A relativistic kinetic energy with a quartic potential in two dimensions

(a) A particle in two dimensions has H = √(p² + M²) + V with M = 1 and V = r⁴ + r²/2 + r/4 (ħ = c = 1). Enclose its lowest energy E₀.
(b) As in (a), with V = 2r⁴ + r²/2 + r/4.
(c) As in (a), with V = 4r⁴ + r²/2 + r/4.

Bounds are rounded outwards (lower ones down, upper ones up). Gaps and percentages come from the rounded numbers as printed.

(a) As e^(−t|p|) preserves positivity, Barta's |p| ≥ (|p|φ)/φ holds for φ > 0. On the Poisson kernel b(b² + r²)^(−3/2), and on its integral over b, |p| acts as −∂/∂b. By Cauchy–Schwarz, √(p² + M²) ≥ k|p| + M√(1 − k²) for 0 ≤ k ≤ 1.

φ = (1/4 + r²)^(−1/2) gives |p| ≥ (1/2)/(1/4 + r²). With k = 3/5 and U = V + (3/5)((1/2)/(1/4 + r²)),
  (4r² + 1)(U − 9/10) = 4r⁶ + 3r⁴ + r³ − 31r²/10 + r/4 + 3/10 = (r − 1/2)²(4r⁴ + 4r³ + 6r² + 29r/5 + 6/5) + r³/5 ≥ 0
so E₀ ≥ 9/10 + 4/5 = 17/10 = 1.7.

φ = (1 + r²)^(−3/2) gives |p| ≥ (2 − r²)/(1 + r²). With k = 4/5 and U = V + (4/5)((2 − r²)/(1 + r²)),
  (r² + 1)(U − 7/5) = r⁶ + 3r⁴/2 + r³/4 − 17r²/10 + r/4 + 1/5 = (r − 3/5)²(r⁴ + 250r³/243 + 20r²/9 + 275r/108 + 5/9) + 208r⁵/1215 + 617r⁴/4050 ≥ 0
so E₀ ≥ 7/5 + 3/5 = 2.

Upper bound. The state ψ = e^(−a²r²/2) has ⟨H⟩ ≤ √(a² + 1) + 2/a⁴ + 1/(2a²) + √π/(8a), by concavity of the root. That is least near a = 1.69, and a = 5/3 gives E₀ ≤ √34/3 + 162/625 + 9/50 + 3√π/40 < 2.52.

So 2.00 ≤ E₀ ≤ 2.52, a gap of 37% of the height above M + min V (1.40). Numerically (uncertified) E₀ ≈ 2.402. On the same scale the lower bounds 1.70 and 2.00 miss it by 50% and 29%, and the upper by 8.4%.

(b) φ = (1/4 + r²)^(−1/2) gives |p| ≥ (1/2)/(1/4 + r²). With k = 4/5 and U = V + (4/5)((1/2)/(1/4 + r²)),
  (4r² + 1)(U − 7/6) = 8r⁶ + 4r⁴ + r³ − 25r²/6 + r/4 + 13/30 = (r − 1/2)²(8r⁴ + 8r³ + 10r² + 9r + 2/3) + (5/3)(r − 2/5)² ≥ 0
so E₀ ≥ 7/6 + 3/5 = 53/30 > 1.76.

φ = (1 + r²)^(−3/2) gives |p| ≥ (2 − r²)/(1 + r²). With k = 4/5 and U = V + (4/5)((2 − r²)/(1 + r²)),
  (r² + 1)(U − 22/15) = 2r⁶ + 5r⁴/2 + r³/4 − 53r²/30 + r/4 + 2/15 = (r − 1/2)²(2r⁴ + 9r³/5 + 10r²/3 + 47r/15 + 8/15) + r⁵/5 + 7r⁴/15 ≥ 0
so E₀ ≥ 22/15 + 3/5 = 31/15 > 2.06.

Upper bound. The state ψ = e^(−a²r²/2) has ⟨H⟩ ≤ √(a² + 1) + 4/a⁴ + 1/(2a²) + √π/(8a), by concavity of the root. That is least near a = 1.89, and a = 2 gives E₀ ≤ √5 + 1/4 + 1/8 + √π/16 = 3/8 + √5 + √π/16 < 2.73.

So 2.06 ≤ E₀ ≤ 2.73, a gap of 43% of the height above M + min V (1.57). Numerically (uncertified) E₀ ≈ 2.571. On the same scale the lower bounds 1.76 and 2.06 miss it by 52% and 33%, and the upper by 10%.

(c) φ = (1/9 + r²)^(−1/2) gives |p| ≥ (1/3)/(1/9 + r²). With k = 4/5 and U = V + (4/5)((1/3)/(1/9 + r²)),
  (9r² + 1)(U − 7/6) = 36r⁶ + 17r⁴/2 + 9r³/4 − 10r² + r/4 + 37/30 = r(r − 1/2)²(36r³ + 36r² + 71r/2 + 115/4) + (4995/512)(r − 16/45)² + 61r²/512 ≥ 0
so E₀ ≥ 7/6 + 3/5 = 53/30 > 1.76.

φ = (9/16 + r²)^(−3/2) gives |p| ≥ (3/2 − 4r²/3)/(9/16 + r²). With k = 4/5 and U = V + (4/5)((3/2 − 4r²/3)/(9/16 + r²)),
  (16r² + 9)(U − 13/8) = 64r⁶ + 44r⁴ + 4r³ − 1157r²/30 + 9r/4 + 183/40 = (r − 1/2)²(64r⁴ + 64r³ + 92r² + 80r + 183/10) + 2r²/15 + 11r/20 ≥ 0
so E₀ ≥ 13/8 + 3/5 = 89/40 > 2.22.

Upper bound. The state ψ = e^(−a²r²/2) has ⟨H⟩ ≤ √(a² + 1) + 8/a⁴ + 1/(2a²) + √π/(8a), by concavity of the root. That is least near a = 2.12, and a = 2 gives E₀ ≤ √5 + 1/2 + 1/8 + √π/16 = 5/8 + √5 + √π/16 < 2.98.

So 2.22 ≤ E₀ ≤ 2.98, a gap of 42% of the height above M + min V (1.79). Numerically (uncertified) E₀ ≈ 2.787. On the same scale the lower bounds 1.76 and 2.22 miss it by 57% and 32%, and the upper by 11%.